Inner projections for two anyons with statistics parameter 3/4 in a trap, with van der Waals repulsion

Two anyons in a plane gain the phase exp(iπα), α = 3/4, on exchange, and their wavefunction vanishes at contact. They have H = ½(p₁² + p₂² + r₁² + r₂²) + V in oscillator units, with V = 20/r⁶ at distance r. E is the second level with relative angular momentum −2 + α and an unexcited centre of mass.

Bounds are rounded outwards (lower ones down, upper ones up). Gaps come from the printed numbers.

Write the state as f(r) times the free r^(5/4) exp(−r²/4). On f, H = 13/4 + K + V, and means ⟨…⟩ have the weight r^(7/2) exp(−r²/2). Here Krᵏ = k rᵏ − k(k + 5/2) rᵏ⁻², so Kr = −(7/2)/r + r, Kr² = −9 + 2r² and Kr³ = −(33/2)r + 3r³. Its levels are 0, 2, 4, 6, … ⟨Krᵏ⟩ = 0 and ⟨r⟩ = μ = √2 Γ(11/4)/Γ(9/4) ≈ 2.007553 give ⟨r⁻¹⟩ = (2/7)μ, ⟨r²⟩ = 9/2, ⟨r³⟩ = (11/2)μ, ⟨r⁴⟩ = 117/4, ⟨r⁵⟩ = (165/4)μ, ⟨r⁶⟩ = 1989/8, ⟨r⁷⟩ = (3135/8)μ, ⟨r⁸⟩ = 41769/16, ⟨r⁹⟩ = (72105/16)μ, ⟨r¹⁰⟩ = 1044225/32, ⟨r¹¹⟩ = (1946835/32)μ and ⟨r¹²⟩ = 30282525/64.

Schwarz's inequality gives V ≥ |g⟩⟨g|/⟨g²/V⟩ for any g. Choosing g = (K − ε)f makes this weaker repulsion solvable: it lifts as many of K's levels above ε as the quadratic form G = ⟨fg⟩ + ⟨g²/V⟩ has negative directions. Try f = 1 − (2/9)r², with Kf = 2 − (4/9)r² and 1/V = r⁶/20:
⟨f²⟩ = ⟨1 − (4/9)r² + (4/81)r⁴⟩ = 1 − 2 + 13/9 = 4/9
⟨r⁶f²⟩ = ⟨r⁶ − (4/9)r⁸ + (4/81)r¹⁰⟩ = 1989/8 − 4641/4 + 38675/24 = 4199/6.
So G = (4199/120)(ε − 2)² − (4/9)(ε − 2), negative from 2.000 to 2.013. Hence E − 13/4 ≥ 2.012.

At ε = 2.969, one of two levels must be lifted:
f = 1 − 1.417r + 0.114r² + 0.104r³
g = 4.9595/r − 3.995 + 1.074073r − 0.110466r² + 0.003224r³
⟨fg⟩ ≈ −0.140195
⟨g²/V⟩ ≈ 0.140107.
G ≈ −0.000088 < 0, so E − 13/4 ≥ 2.969. Bazley's projection on 2, 3, 4, 8 and 16 of K's eigenfunctions gives 2.037, 2.155, 2.361, 2.983 and 3.034.

Building f from the first n of 1, r, r², …, with Rayleigh–Ritz in r, r², r³, …, encloses E − 13/4. Gaps are relative to V's shift of this level, about 1.05.
n | lower | upper | gap | time
3 | 2.49 | 3.42 | 89% | 10 ms
4 | 2.96 | 3.24 | 27% | 10 ms
6 | 3.002 | 3.079 | 7.3% | 20 ms
8 | 3.042 | 3.073 | 3.0% | 30 ms
12 | 3.0488 | 3.0550 | 0.59% | 60 ms
16 | 3.0511 | 3.0524 | 0.12% | 0.097 s
24 | 3.05182 | 3.05194 | 0.011% | 0.25 s
So 6.30182 ≤ E ≤ 6.30194.